Kerr modes with pair hopping on a graph of five sites and five bonds

The a are boson annihilation operators, with no limit on the numbers n = a†a. Enclose the lowest eigenvalue E₀ of
  (a) H = 2a₁†a₁ − 8a₂†a₂ − 8a₃†a₃ − 8a₄†a₄ + 2a₅†a₅ + 8a₁†²a₁² + 9a₂†²a₂² + 8a₃†²a₃² + 9a₄†²a₄² + 8a₅†²a₅² − (12a₂² + 12a₃² + 12a₄² + a₂†²a₁² + a₃†²a₂² + 2a₄†²a₂² + a₄†²a₃² + a₅†²a₄² + h.c.)
  (b) H = −4a₁†a₁ − 4a₂†a₂ − 4a₃†a₃ − 4a₄†a₄ − 4a₅†a₅ + 7a₁†²a₁² + 7a₂†²a₂² + 7a₃†²a₃² + 7a₄†²a₄² + 7a₅†²a₅² − (12a₁² + 12a₂² + 6a₃² + 12a₄² + 12a₅² + a₂†²a₁² + 2a₃†²a₂² + 2a₄†²a₂² + 2a₄†²a₃² + a₅†²a₄² + h.c.)
  (c) H = 2a₁†a₁ + 2a₂†a₂ − 4a₃†a₃ + 2a₄†a₄ + 2a₅†a₅ + 4a₁†²a₁² + 4a₂†²a₂² + 5a₃†²a₃² + 4a₄†²a₄² + 4a₅†²a₅² − (12a₁² + 12a₂² + 4a₃² + 12a₄² + 12a₅² + a₂†²a₁² + a₃†²a₂² + a₄†²a₂² + a₄†²a₃² + a₅†²a₄² + h.c.)

(a) With |A|² = A†A, put each term that changes the n's into a square:
  (1/6)|6a₁² − a₂²|² = 6a₁†²a₁² + (1/6)a₂†²a₂² − (a₂†²a₁² + h.c.)
  |a₂² − a₃²|² = a₂†²a₂² + a₃†²a₃² − (a₃†²a₂² + h.c.)
  2|a₂² − a₄²|² = 2a₂†²a₂² + 2a₄†²a₄² − (2a₄†²a₂² + h.c.)
  |a₃² − a₄²|² = a₃†²a₃² + a₄†²a₄² − (a₄†²a₃² + h.c.)
  (1/8)|a₄² − 8a₅²|² = (1/8)a₄†²a₄² + 8a₅†²a₅² − (a₅†²a₄² + h.c.)
  (1/2)|−8 + 3a₂²|² = 32 + (9/2)a₂†²a₂² − (12a₂² + h.c.)
  (1/2)|−8 + 3a₃²|² = 32 + (9/2)a₃†²a₃² − (12a₃² + h.c.)
  (1/2)|−8 + 3a₄²|² = 32 + (9/2)a₄†²a₄² − (12a₄² + h.c.)
Since a†²a² = n(n − 1), what is left is −96 and a function of each whole number n:
  2n₁(n₁ − 1) + 2n₁ ≥ 0, at n₁ = 0
  (4/3)n₂(n₂ − 1) − 8n₂ ≥ −16, at n₂ = 3
  (3/2)n₃(n₃ − 1) − 8n₃ ≥ −15, at n₃ = 3
  (11/8)n₄(n₄ − 1) − 8n₄ ≥ −63/4, at n₄ = 3
  2n₅ ≥ 0, at n₅ = 0
The squares are nonnegative, so adding all this gives E₀ ≥ −571/4 = −142.75.

For an upper bound, take coherent states with α = (0.4, 1.6, 1.6, 1.6, 0.4), which replace each a and a† by its α. Then ⟨H⟩ = 2·0.16 − 8·2.56 − 8·2.56 − 8·2.56 + 2·0.16 + 8·0.0256 + 9·6.5536 + 8·6.5536 + 9·6.5536 + 8·0.0256 − 24·2.56 − 24·2.56 − 24·2.56 − 2·0.4096 − 2·6.5536 − 4·6.5536 − 2·6.5536 − 2·0.4096 = −128.384.

Hence −142.75 ≤ E₀ ≤ −128.384, a gap of 11% of the trial energy's depth below the vacuum (at 0).

(b) Take
  (1/2)|2a₁² − a₂²|² = 2a₁†²a₁² + (1/2)a₂†²a₂² − (a₂†²a₁² + h.c.)
  (1/10)|4a₂² − 5a₃²|² = (8/5)a₂†²a₂² + (5/2)a₃†²a₃² − (2a₃†²a₂² + h.c.)
  2|a₂² − a₄²|² = 2a₂†²a₂² + 2a₄†²a₄² − (2a₄†²a₂² + h.c.)
  (1/10)|5a₃² − 4a₄²|² = (5/2)a₃†²a₃² + (8/5)a₄†²a₄² − (2a₄†²a₃² + h.c.)
  (1/6)|2a₄² − 3a₅²|² = (2/3)a₄†²a₄² + (3/2)a₅†²a₅² − (a₅†²a₄² + h.c.)
  4|−3 + a₁²|² = 36 + 4a₁†²a₁² − (12a₁² + h.c.)
  (12/5)|−5 + a₂²|² = 60 + (12/5)a₂†²a₂² − (12a₂² + h.c.)
  (3/2)|−4 + a₃²|² = 24 + (3/2)a₃†²a₃² − (6a₃² + h.c.)
  (12/5)|−5 + a₄²|² = 60 + (12/5)a₄†²a₄² − (12a₄² + h.c.)
  (6/5)|−5 + 2a₅²|² = 30 + (24/5)a₅†²a₅² − (12a₅² + h.c.)
What is left is −210 and
  n₁(n₁ − 1) − 4n₁ ≥ −6, at n₁ = 2
  (1/2)n₂(n₂ − 1) − 4n₂ ≥ −10, at n₂ = 4
  (1/2)n₃(n₃ − 1) − 4n₃ ≥ −10, at n₃ = 4
  (1/3)n₄(n₄ − 1) − 4n₄ ≥ −14, at n₄ = 6
  (7/10)n₅(n₅ − 1) − 4n₅ ≥ −39/5, at n₅ = 3
So E₀ ≥ −1289/5 = −257.8.

For an upper bound, take coherent states with α = (1.6, 2.2, 2, 2.2, 1.6). Then ⟨H⟩ = −4·2.56 − 4·4.84 − 4·4 − 4·4.84 − 4·2.56 + 7·6.5536 + 7·23.4256 + 7·16 + 7·23.4256 + 7·6.5536 − 24·2.56 − 24·4.84 − 12·4 − 24·4.84 − 24·2.56 − 2·12.3904 − 4·19.36 − 4·23.4256 − 4·19.36 − 2·12.3904 = −244.8352.

Hence −257.8 ≤ E₀ ≤ −244.8352, a gap of 5.3% of the trial energy's depth below the vacuum (at 0).

(c) Take
  (1/12)|4a₁² − 3a₂²|² = (4/3)a₁†²a₁² + (3/4)a₂†²a₂² − (a₂†²a₁² + h.c.)
  (1/2)|a₂² − 2a₃²|² = (1/2)a₂†²a₂² + 2a₃†²a₃² − (a₃†²a₂² + h.c.)
  |a₂² − a₄²|² = a₂†²a₂² + a₄†²a₄² − (a₄†²a₂² + h.c.)
  (1/12)|4a₃² − 3a₄²|² = (4/3)a₃†²a₃² + (3/4)a₄†²a₄² − (a₄†²a₃² + h.c.)
  (1/12)|3a₄² − 4a₅²|² = (3/4)a₄†²a₄² + (4/3)a₅†²a₅² − (a₅†²a₄² + h.c.)
  (2/3)|−9 + 2a₁²|² = 54 + (8/3)a₁†²a₁² − (12a₁² + h.c.)
  (12/7)|−7 + a₂²|² = 84 + (12/7)a₂†²a₂² − (12a₂² + h.c.)
  |−4 + a₃²|² = 16 + a₃†²a₃² − (4a₃² + h.c.)
  (3/2)|−8 + a₄²|² = 96 + (3/2)a₄†²a₄² − (12a₄² + h.c.)
  (2/3)|−9 + 2a₅²|² = 54 + (8/3)a₅†²a₅² − (12a₅² + h.c.)
What is left is −304 and
  2n₁ ≥ 0, at n₁ = 0
  (1/28)n₂(n₂ − 1) + 2n₂ ≥ 0, at n₂ = 0
  (2/3)n₃(n₃ − 1) − 4n₃ ≥ −8, at n₃ = 3
  2n₄ ≥ 0, at n₄ = 0
  2n₅ ≥ 0, at n₅ = 0
So E₀ ≥ −312.

For an upper bound, take coherent states with α = (2, 2.5, 2, 2.5, 2). Then ⟨H⟩ = 2·4 + 2·6.25 − 4·4 + 2·6.25 + 2·4 + 4·16 + 4·39.0625 + 5·16 + 4·39.0625 + 4·16 − 24·4 − 24·6.25 − 8·4 − 24·6.25 − 24·4 − 2·25 − 2·25 − 2·39.0625 − 2·25 − 2·25 = −256.625.

Hence −312 ≤ E₀ ≤ −256.625, a gap of 22% of the trial energy's depth below the vacuum (at 0).